A two-dimensional donor with Rashba and Dresselhaus couplings, in a Zeeman field

In effective atomic units, H = ½p² + σ_xp_y − 0.25σ_z − 1/r, with Pauli matrices σ. The Rashba and Dresselhaus constants are 0.5 and 0.5, with x along [110]. Enclose E, the lowest level with J_z = L_z + σ_z/2 ≡ 1/2 mod 2, in the 2D continuum.

Bounds, including intermediate ones, are rounded outwards (lower ones down, upper ones up), and each ε up to which W ≥ 0 is proved is rounded down. Gaps and percentages come from the printed numbers.

Without the attraction, H₀ has the lowest band ½p² − √(p_y² + 0.25²). At its minimum the spin makes an angle with the field whose cosine is 0.25, and the energy is E₀ = −1²/2 − 0.25²/2 = −0.53125.

Absorbing the coupling into a matrix gauge field costs at most 1/2, so the diamagnetic inequality gives E ≥ −2 − 0.5 − 0.25 = −2.75. Giving 0.33p² to the attraction puts its lowest level in this sector, n = 1/2, at −2/0.66. Then the band of H₀ − 0.33p² starts at −1²/0.68 − 0.34·0.25²/2 ≥ −1.482. Together, E ≥ −4.513. From above, the trial function e^(−λr) with n, m, spin = 1/2, 0, ↑ has ⟨H⟩ = 0.5λ² − 2λ − 0.25, and λ = 2 gives E ≤ −2.25.

To prove E ≥ ε, show that H − ε has no negative eigenvalue. For a share t of the kinetic energy, write H − ε = [t(p² + λ²)/2 − 1/r] + W. The bracket is diagonal in the Sturmians, which are Coulomb functions with the common exponent λ and ⟨1/r⟩ = 1. Its entries are tλn − 1, with n = radial nodes + |m| + ½, so only the first few are negative. If W ≥ 0, then W ≥ WP(PWP)⁻¹PW for any projector P (Aronszajn), and with P on a few Sturmians that leaves a finite matrix. For one function φ, with w = ⟨s, Wφ⟩ on each Sturmian s, the determinant changes sign, so that one negative eigenvalue is lifted, if ⟨φ, Wφ⟩ + Σw²/(tλn − 1) < 0. Sturmians left out of a table have w = 0.

Take t = 0.56, λ = 2.5 and ε = −2.91. Then the band of H₀ − 0.28p² starts at −1²/0.88 − 0.44·0.25²/2 ≥ −1.15012. That is at least ε + tλ²/2 = −1.16, so W ≥ 0. For the single Sturmian φ with n, m, spin = 1/2, 0, ↑,
  Wφ = [0.55/r − 0.215 + σ_xp_y − 0.25σ_z]φ.
The table has each operator's element between s and φ at λ = 1. By scaling, w is their sum with the weights −0.215/2.5 = −0.086, 1 and −0.25/2.5 = −0.1, plus 0.55 for s = φ.
s (n, m, spin) | overlap | σ_xp_y | σ_z | w | tλn − 1 | w²/(tλn − 1)
1/2, 0, ↑ | 1/2 | 0 | 1/2 | 0.4570 | −0.3 | −0.6962
3/2, 0, ↑ | −1/2 | 0 | −1/2 | 0.09300 | 1.1 | 0.007863
3/2, 1, ↓ | 0 | √2/4 | 0 | 0.3536 | 1.1 | 0.1137
3/2, −1, ↓ | 0 | −√2/4 | 0 | −0.3536 | 1.1 | 0.1137
The last column and ⟨φ, Wφ⟩ = 0.4570 add up to −0.0039 < 0. That lifts the bracket's only negative entry, so E ≥ −2.91.

A mixture φ = Σ c·s does better, at t = 0.52, λ = 2.5 and ε = −2.72. Then the band of H₀ − 0.26p² starts at −1²/0.96 − 0.48·0.25²/2 = −317/300. That covers ε + tλ²/2 = −1.095. With ⟨X⟩ for ⟨s, Xφ⟩ at λ = 2.5,
  w = ⟨s, Wφ⟩ = 1.2·n·c − 0.405⟨1⟩ + ⟨σ_xp_y⟩ − 0.25⟨σ_z⟩.
s (n, m, spin) | c | ⟨1⟩ | ⟨σ_xp_y⟩ | ⟨σ_z⟩ | w | tλn − 1 | w²/(tλn − 1)
1/2, 0, ↑ | 15 | 3.200 | −1.414 | 3.200 | 5.490 | −0.35 | −86.11
3/2, 0, ↑ | −1 | −3.600 | 0 | −3.600 | 0.5580 | 0.95 | 0.33
3/2, 1, ↓ | −2 | −1.200 | 5.303 | 1.200 | 1.889 | 0.95 | 3.756
3/2, −1, ↓ | 2 | 1.200 | −5.303 | −1.200 | −1.889 | 0.95 | 3.756
5/2, 0, ↑ | 0 | 0.4000 | 1.414 | 0.4000 | 1.152 | 2.25 | 0.59
5/2, 1, ↓ | 0 | 0.6928 | −0.6124 | −0.6928 | −0.7198 | 2.25 | 0.23
5/2, −1, ↓ | 0 | −0.6928 | 0.6124 | 0.6928 | 0.7198 | 2.25 | 0.23
5/2, 2, ↑ | 0 | 0 | −1.732 | 0 | −1.732 | 2.25 | 1.333
5/2, −2, ↑ | 0 | 0 | −1.732 | 0 | −1.732 | 2.25 | 1.333
Here Σ cw = 74.24 and the last column sums to −74.55. Their total is negative, so E ≥ −2.72.

Now P takes all Sturmians with n ≤ N. The upper bound is Rayleigh–Ritz's in the same shells, with its own λ, and both are checked in interval arithmetic.
N | functions | λ | t | lower | upper | gap/binding | seconds, given λ
1/2 | 1 | 2.4 | 0.58 | −2.91 | −2.25 | 0.31 | 0.009
3/2 | 4 | 2.3 | 0.57 | −2.701 | −2.650 | 0.024 | 0.009
5/2 | 9 | 2.3 | 0.57 | −2.6884 | −2.6845 | 0.0018 | 0.009
9/2 | 25 | 2.3 | 0.57 | −2.6873241 | −2.687307 | 7.9e-6 | 0.01
13/2 | 49 | 2.3 | 0.57 | −2.687320111 | −2.687320053 | 2.7e-8 | 0.01
The binding energy obeys 2.156070053 ≤ E₀ − E ≤ 2.156070111, and relative gaps use its lower end. The earlier lower bounds fall short of the best upper one by 2.9% (diamagnetic inequality), 85% (shared kinetic energy), 10% (one-function projection) and 1.5% (mixture).

Perturbation theory from −2 adds −0.25 at first order, and −0.5 (|m| = 1) at second order. Its total, −2.7500, is below the best lower bound by 2.9% of the binding energy.

At N = 5/2 and λ = 2.3, a small t leaves more Sturmians with tλn < 1, and a large t makes W ≥ 0 fail sooner:
t | 1/(tλ) | W ≥ 0 is proved up to ε = | lower
0.06 | 7.25 | −0.720 | none found
0.1 | 4.35 | −0.849 | none found
0.3 | 1.45 | −1.530 | −2.6963
0.57 | 0.763 | −2.684 | −2.6884
0.78 | 0.557 | −4.343 | −4.35

The best Ritz function's moments (uncertified), with the first trial's in brackets, are ⟨1/r⟩ ≈ 4.09 (4.00), ⟨r⟩ ≈ 0.484 (0.500), ⟨σ_xp_y⟩ ≈ −0.899 (0) and ⟨σ_z⟩ ≈ 0.779 (1.00). The weights of abs(m) = 0, 1 and 2 are 0.8818, 0.1099 and 0.0079, with the rest at higher abs(m).

Other levels, bounded the same way:
sector | level | lower | upper | level − E ≥ | ≤
J_z ≡ −1/2 mod 2 | 1 | −2.3318 | −2.3317 | 0.3555 | 0.3557

The sector's lowest level of H + gσ_z is concave in g, and its slope is the mean ⟨σ_z⟩. So the chords between lower bounds at ±g and E ≤ −2.687320053 enclose that mean.
g | lower at g | lower at −g | mean ≥ | ≤
0.07 | −2.633306355 | −2.742384293 | 0.771 | 0.787
0.007 | −2.681869841 | −2.692780880 | 0.7786 | 0.7802
0.0008 | −2.686696690 | −2.687943670 | 0.77920 | 0.77953